Which of these lower bounds are real? Two Ti–Cl σ bonds and three lone pairs of TiCl₄

TiCl₄, tetrahedral at the metal. Bond lengths in Å: Ti–Cl2, Ti–Cl4 2.25. We keep 10 electrons in 7 localized RHF/def2-SVP orbitals, and freeze the other 80. Filled in the mean field: 1 = σ(Ti–Cl2), 2 = σ(Ti–Cl4), 3 = p(Cl2), 4 = p(Cl4), 5 = p′(Cl4). Empty: 6 = σ*(Ti–Cl2), 7 = σ*(Ti–Cl4).
H = Σ h_pq E_pq + ½ Σ (pq|rs) (E_pq E_rs − δ_qr E_ps), where E_pq = a†_p↑ a_q↑ + a†_p↓ a_q↓. It is defined by its integrals rounded to whole millihartree, with h_pq = h_qp and (pq|rs) = (qp|rs) = (rs|pq). Only the (pq|pq) of at least 1 and the others of size 10 or more are shown.
h11 = −3266, h22 = −3773, h33 = −2806, h44 = −3377, h55 = −3366, h66 = −2561, h77 = −2660, h13 = 10, h16 = 40, h17 = 39, h24 = 37, h26 = 40, h27 = 226, h46 = 66, h56 = 11, h67 = 138
(11|11) = 573, (11|22) = 209, (11|33) = 452, (11|44) = 176, (11|55) = 172, (11|66) = 347, (11|77) = 282, (22|22) = 573, (22|33) = 172, (22|44) = 452, (22|55) = 452, (22|66) = 282, (22|77) = 347, (33|33) = 498, (33|44) = 152, (33|55) = 150, (33|66) = 272, (33|77) = 219, (44|44) = 498, (44|55) = 445, (44|66) = 223, (44|77) = 272, (55|55) = 498, (55|66) = 219, (55|77) = 272, (66|66) = 430, (66|77) = 389, (77|77) = 430
(12|12) = 1, (13|13) = 45, (14|14) = 1, (16|16) = 67, (17|17) = 4, (24|24) = 45, (25|25) = 45, (26|26) = 4, (27|27) = 67, (36|36) = 7, (37|37) = 2, (45|45) = 26, (46|46) = 9, (47|47) = 7, (56|56) = 2, (57|57) = 7, (67|67) = 23
(11|16) = −69, (11|24) = −10, (11|27) = 39, (11|46) = 12, (11|67) = −17, (22|16) = 39, (22|27) = −69, (22|46) = −12, (22|67) = −17, (33|16) = −76, (33|27) = 23, (44|16) = 23, (44|27) = −76, (44|46) = −29, (55|16) = 23, (55|27) = −76, (55|46) = −24, (66|16) = 53, (66|17) = −18, (66|26) = −14, (66|27) = 67, (66|46) = 28, (66|67) = −50, (77|16) = 67, (77|17) = −14, (77|26) = −18, (77|27) = 53, (77|46) = 18, (77|67) = −50
(13|36) = −12, (16|27) = 18, (16|67) = −19, (24|47) = −12, (25|57) = −12, (27|46) = 18, (27|67) = −19

Several shortcuts offer a lower bound on the lowest singlet level without proving a gap. The aim is to refute each with a trial state, or else to prove it properly. The exact low levels and their states were computed first, by diagonalization. No proof relies on them, but they were used to pose the problem, and help to choose where to start and when to stop. A ket such as |22u22d0⟩ is the normalized, spin-adapted configuration with those occupations n1, n2, …, where u and d are single electrons that raise and lower the running spin by ½ (Condon–Shortley phases, creators in orbital order). Numbers are shown rounded, so 0.00 need not be exactly zero, and bounds are rounded outwards. Any number whose inputs aren't all shown comes from unrounded values, and a list of the lowest or largest may stop within a tie.

Setting up
E₁ ≤ E₂ ≤ … are the levels of H on the 196 singlet configurations of 10 electrons.
Measure energies from ⟨2222200|H|2222200⟩ = −19534. The mean field of |2222200⟩, F_pq = h_pq + Σ_r n_r [(pq|rr) − ½(pr|rq)], has F11 = −722, F22 = −721, F33 = −501, F44 = −501, F55 = −501, F66 = 36, F77 = 37, F12 = −18 and F67 = 45, with the rest at most 4 in size.
The lowest diagonal energies:
  |2222200⟩ at 0
  ⟨22u22d0|H|22u22d0⟩ = F66 − F33 − (33|66) + 2(36|36) = 36 + 501 − 272 + 2·7 = 279 (p(Cl2) → σ*(Ti–Cl2))
  ⟨2222u0d|H|2222u0d⟩ = F77 − F55 − (55|77) + 2(57|57) = 37 + 501 − 272 + 2·7 = 280 (p′(Cl4) → σ*(Ti–Cl4))
  ⟨222u20d|H|222u20d⟩ = F77 − F44 − (44|77) + 2(47|47) = 37 + 501 − 272 + 2·7 = 280 (p(Cl4) → σ*(Ti–Cl4))
  |2222ud0⟩ at 322, |22u220d⟩ at 323

A trial state for E₁
Let ψ be the normalized lowest state in a trial space of selected configurations, with the mean μ (an upper bound), the residual r = (H − μ)ψ and the variance σ² = |r|². Select |2222200⟩, |2022202⟩, |0222220⟩ and |2u2u2dd⟩. Their matrix's lower triangle:
  |2222200⟩: 0
  |2022202⟩: 67, 1265
  |0222220⟩: 67, 0, 1265
  |2u2u2dd⟩: 27.7, 31, 0, 1074.5
Then μ = −7.68 and σ² = 2370. Here ψ = 1.00|2222200⟩ − 0.05|0222220⟩ − 0.05|2022202⟩ − 0.02|2u2u2dd⟩. The trial space holds the lowest configuration and the three that couple to it most. It was picked from six simple trial spaces, favouring those for which the exact level shows that shortcuts fail. If the first level is E and the second is at least β > μ, then ⟨(H − E)(H − β)⟩ ≥ 0 gives Temple's bound E ≥ μ − σ²/(β − μ), whose last term is the loss.

The shortcuts (none of them proved, with Δ = H_ff − μ)
  (a) Temple's formula with the second Ritz value: β = 1069.8 gives −7.7 − 2370/1077.5 = −9.9
  (b) Temple's formula with the second diagonal energy: β = 279 gives −7.7 − 2370/287 = −16.0
  (c) Weinstein's μ − σ, as some level lies within σ of μ: −7.7 − √2370 = −56.4
  (d) Second order, μ − Σ r²/Δ, as if it overshot: −7.7 − (23²/1053 + 20²/959 + 18²/1131 + …) = −10.1
  (e) The line through the lowest configuration's and ψ's variance and mean, at zero variance: −7.7·11900/(11900 − 2370) = −9.6

What could they have missed?
A configuration with coupling r that lies Δ higher should lower a state by the gain √(Δ²/4 + r²) − Δ/2. The gains for ψ add up to 2.4, as if its residual lay 2372/2.409 = 985 above μ, so any β much above 980 is suspect. But the residual can't warn of a state that ψ barely couples to. Each low configuration, less the gains from those above it:
  |2222200⟩: 0 − 10 = −10, with 1.00 in ψ
  |22u22d0⟩: 279 − 73 = 206, with r = 0.03
  |2222u0d⟩: 280 − 77 = 203, with r = 0
  |222u20d⟩: 280 − 72 = 208, with r = 1.6

To second order, E₁ ≈ −10. So try to prove E₁ > −56.4, which takes a lower bound on E₁.

A lower bound on E₁
The bootstrap bounds an operator from below by writing it, at fixed electron number and spin, as a constant plus spin-summed squares |O|² = O†O of combinations of aa, a†a† or a†a (the P, Q and G conditions). Its certificates are checked exactly but not printed. The bootstrap of H itself gives E₁ ≥ −10.7. In |2222200⟩ the squares add up to 10.7, with 6 from densities, 2 from spin densities, 2 from hole pairs and the rest from electron pairs. That includes 5.3 from 137|E_27 + 0.8E_16 + 0.4E_46 − 0.3E_32 + 0.09E_72 − 0.07 + …|².

Hence E₁ ≥ −10.7, which is above −16. So (b) and (c) are true.

To second order, E₁ ≈ −10.1. So try to prove E₁ < −9.6, which takes an upper bound on E₁.

Improving the trial state for E₁
Each addition cancels its share of σ², but brings new residuals.
Candidates to add:
  |2u2220d⟩: r = −0.0519·172.5 − 0.024·37 = −9.84, Δ = 553, gain 0.175, share 4%
  |2u2d2ud⟩ (σ(Ti–Cl4) p(Cl4) → σ*(Ti–Cl2) σ*(Ti–Cl4)): r = −0.997·20 + 0.024·56 + 0.052·10 = −18, Δ = 1131, gain 0.29, share 14%
  |202u2d2⟩: r = −0.024·325 − 0.052·85 = −12.2, Δ = 2122, gain 0.070, share 6%
  |u2222d0⟩: r = −0.0525·170 − 0.997·2.8 + 0.024·2.4 = −11.7, Δ = 553, gain 0.25, share 6%
  |u22d220⟩: r = −0.997·11.3 − 0.052·16 + 0.024·22 = −11.6, Δ = 846, gain 0.16, share 6%
  |ud22220⟩: r = 0.997·7.1 + 0.052·33 = 8.8, Δ = 976, gain 0.079, share 3%
  |uu222dd⟩ (σ(Ti–Cl2) σ(Ti–Cl4) → σ*(Ti–Cl2) σ*(Ti–Cl4)): r = −0.997·26 + 0.052·31 + 0.052·31 − 0.024·2 = −22.7, Δ = 1053, gain 0.49, share 22%
  |ud222ud⟩: r = −0.997·21 + 0.052·12 + 0.052·12 + 0.024·6.9 = −19.5, Δ = 959, gain 0.40, share 16%
  |ud22202⟩: r = 0.997·7.1 + 0.052·33 − 0.024·2.4 = 8.7, Δ = 978, gain 0.077, share 3%
This step's goal is to bring the upper bound on E₁ below −9.7. Steps of up to six configurations were tried, but the best of each size falls short of that. Add all but |202u2d2⟩, |ud22220⟩ and |ud22202⟩, the best six of these for μ. Then μ = −9.4 and σ² = 1100. Choosing by share gives μ = −9.3, σ² = 990.
The largest |r| are 14 on |202u2d2⟩, 9.9 on |ud22202⟩ and 9.8 on |ud22220⟩. Totals above each cut:
  above 10: one configuration, gain 0.092, share 18%
  above 5: 11 configurations, gain 0.59, share 75%
  above 3: 24 configurations, gain 0.85, share 93%
This step's goal is to bring the upper bound on E₁ below −9.7. Of the cuts on |r| that were tried (10 and 5), take the highest that meets the goal. Add all above 5, and then any whose new residuals are above it, which takes the trial space from 10 to 24 configurations. Then μ = −10.17 and σ² = 257.

Hence E₁ ≤ −10.1, which is below −9.9. So (a) and (e) are false.

To second order, E₁ ≈ −10.44. So try to prove E₁ < −10.1, which takes an upper bound on E₁.

Improving the trial state for E₁
The largest |r| are 5.0 on |2u22udd⟩, 4.9 on |2202220⟩ and 4.7 on |2222002⟩. Add all above 3, and then any whose new residuals are above it, which takes the trial space from 24 to 38 configurations. Then μ = −10.41 and σ² = 80.8.

Hence E₁ ≤ −10.41, which is below −10.1. So (d) is false.

Result
So E₁ lies in [−10.7, −10.41], a window of 0.29.
  (a) −9.9: false, by at least 0.51
  (b) −15.96: true, with at least 5.2 to spare
  (c) −56.4: true, with at least 45 to spare
  (d) −10.1: false, by at least 0.31
  (e) −9.6: false, by at least 0.81
Diagonalization gives E₁ = −10.496 and E₂ = 192 (computed). So (b) reached a true bound from a false β.